Consistent marginals for the spin-(1, 3/2) XX chain with biquadratic exchange

Each cell n ∈ ℤ has spins aₙ and bₙ of lengths 1 and 3/2 (ħ = 1), and

H = Σₙ [aˣₙbˣₙ + aʸₙbʸₙ + bˣₙaˣₙ₊₁ + bʸₙaʸₙ₊₁ − 0.2 [(aₙ·bₙ)² + (bₙ·aₙ₊₁)²]].

Bound the ground-state energy per cell, e, by requiring a cluster's density matrix to look translation invariant.

Gaps and percentages come from the printed, rounded numbers, unless stated otherwise.

On the consecutive sites a₁, b₁, a₂, b₂ (written a₁…b₂), sharing each term equally among its copies gives

K = (1/2) (aˣ₁bˣ₁ + aʸ₁bʸ₁ + aˣ₂bˣ₂ + aʸ₂bʸ₂) + bˣ₁aˣ₂ + bʸ₁aʸ₂ − (1/10) [(a₁·b₁)² + (a₂·b₂)²] − (1/5) (b₁·a₂)²,

whose translates add up to H. The lowest sectors of K begin at −5.3148 for total Sᶻ = 0 (28 states), −5.171 for ±1 (25) and −4.711 for ±2 (18). So e ≥ −5.3148 (bounds are verified and rounded outwards). Averaged over translations, the true state has the same reduced density matrix (marginal) on a₁b₁ and a₂b₂, and minimizing ⟨K⟩ under that condition raises the bound to −5.2572. To see what matters, each row below requires one more operator to have the same mean on all its copies in the cluster. Each was picked for its gain and simplicity, from up to 13 tried at that step. Any last rows that gained almost nothing are left out.

operator | copies' means in the previous optimal density matrix | e ≥ | part of the full gain so far | lost if only this row is dropped (from unrounded values)
(bᶻₙ)² | 0.75, 0.45 | −5.2655 | 86% | 24%
aˣₙbˣₙ + aʸₙbʸₙ | −1.704, −1.634 | −5.2625 | 91% | 7%
(aᶻₙ)² | 0.462, 0.508 | −5.2582 | 98% | 7%

The multipliers of these conditions add terms that cancel between translates. Rounded, they give the certificate

K′ = aˣ₂bˣ₂ + aʸ₂bʸ₂ + bˣ₁aˣ₂ + bʸ₁aʸ₂ − 0.1 (a₁·b₁)² − 0.1 (a₂·b₂)² − 0.2 (b₁·a₂)² + 0.2 (bᶻ₁)² − 0.2 (bᶻ₂)² − 0.2 (aᶻ₁)² + 0.2 (aᶻ₂)².

The lowest sectors of K′ begin at −5.26154 for total Sᶻ = 0, −5.238 for ±1 and −5.059 for ±2. So e ≥ −5.2616. The last row's −5.2582 uses the multipliers before rounding, and the full −5.2572 uses all the conditions, in separate certificates.

On b₁…b₃, equal shares give −5.1993, and equal marginals on b₁a₂b₂ and b₂a₃b₃ give −5.1524.

operator | copies' means in the previous optimal density matrix | e ≥ | part of the full gain so far | lost if only this row is dropped (from unrounded values)
aˣₙbˣₙ + aʸₙbʸₙ | −1.58, −1.74 | −5.1723 | 58% | 17%
bˣₙaˣₙ₊₁ + bʸₙaʸₙ₊₁ | −1.683, −1.616 | −5.1653 | 72% | 17%
(bᶻₙ)² | 0.58, 0.71, 0.58 | −5.1576 | 89% | 17%

Rounded, the multipliers of these conditions give

K″ = 0.75 (aˣ₂bˣ₂ + aʸ₂bʸ₂) + 0.25 (aˣ₃bˣ₃ + aʸ₃bʸ₃) + 0.25 (bˣ₁aˣ₂ + bʸ₁aʸ₂) + 0.75 (bˣ₂aˣ₃ + bʸ₂aʸ₃) − 0.1 (a₂·b₂)² − 0.1 (a₃·b₃)² − 0.1 (b₁·a₂)² − 0.1 (b₂·a₃)² − 0.05 (bᶻ₁)² + 0.1 (bᶻ₂)² − 0.05 (bᶻ₃)².

The lowest sectors of K″ begin at −5.1582 for total Sᶻ = ±½, −5.059 for ±3/2 and −4.829 for ±5/2. So e ≥ −5.1582. The last row's −5.1576 uses the multipliers before rounding, and the full −5.1524 uses all the conditions, in separate certificates.

Matrix-product states of bond dimension χ give e ≤ −4.937 (χ = 2), −5.034 (χ = 4), −5.050 (χ = 8) and −5.052 (χ = 16 to 32). The best product state found has −4.500, so the correlation energy is about 0.552. The table's three lower bounds impose no condition, equal means for the terms of H, and equal marginals. The gap from the third to −5.052 is given relative to the correlation energy.

best cluster tried of each length | states | no condition | terms of H | marginals | gap | time
b₁a₂b₂ | 48 | −5.375 | −5.375 | −5.375 | 59% | 0.07 s
a₁…b₂ | 144 | −5.3148 | −5.283 | −5.2572 | 37% | 0.2 s
b₁…b₃ | 576 | −5.1993 | −5.165 | −5.1524 | 18% | 0.9 s
a₁…b₃ | 1728 | −5.203 | −5.140 | −5.129 | 14% | 12 s

Hence −5.129 ≤ e ≤ −5.052. The lower bound comes from the marginals on a₁…b₃, by a separate certificate that is not printed. On a₁…b₃, operators outside H close 13% of the gap left at −5.140.

uncertified mean | optimum on 4 spins | on 6 | trial state
aˣₙbˣₙ + aʸₙbʸₙ | −1.681 | −1.638 | −1.616
bˣₙaˣₙ₊₁ + bʸₙaʸₙ₊₁ | −1.681 | −1.648 | −1.616
(aₙ·bₙ)² | 4.740 | 4.588 | 4.549
(bₙ·aₙ₊₁)² | 4.740 | 4.618 | 4.549
(bᶻₙ)² | 0.652 | 0.681 | 0.702
(aᶻₙ)² | 0.498 | 0.497 | 0.494

The optimum has entropy under 0.01 bits on a₁…b₂ but 1.87 on a₁b₁, a drop that no translation-invariant state can have. On a₁…b₃ the drop is 1.0 bits.

With coefficient g on O = (aₙ·bₙ)² + (bₙ·aₙ₊₁)², equal marginals within b₁…b₃ and freshly optimized trial states with χ ≤ 16 give:

g | e ≥ | e ≤ | product state | gap | ⟨O⟩ at the optimum | in the trial state
−0.1 | −4.234 | −4.150 | −3.750 | 21% | 9.121 | 8.938
−0.2 | −5.1524 | −5.052 | −4.500 | 18% | 9.246 | 9.098
−0.3 | −6.082 | −5.968 | −5.250 | 16% | 9.335 | 9.211
−0.4 | −7.019 | −6.893 | −6.000 | 14% | 9.401 | 9.295
−0.6 | −8.909 | −8.764 | −7.500 | 11% | 9.497 | 9.406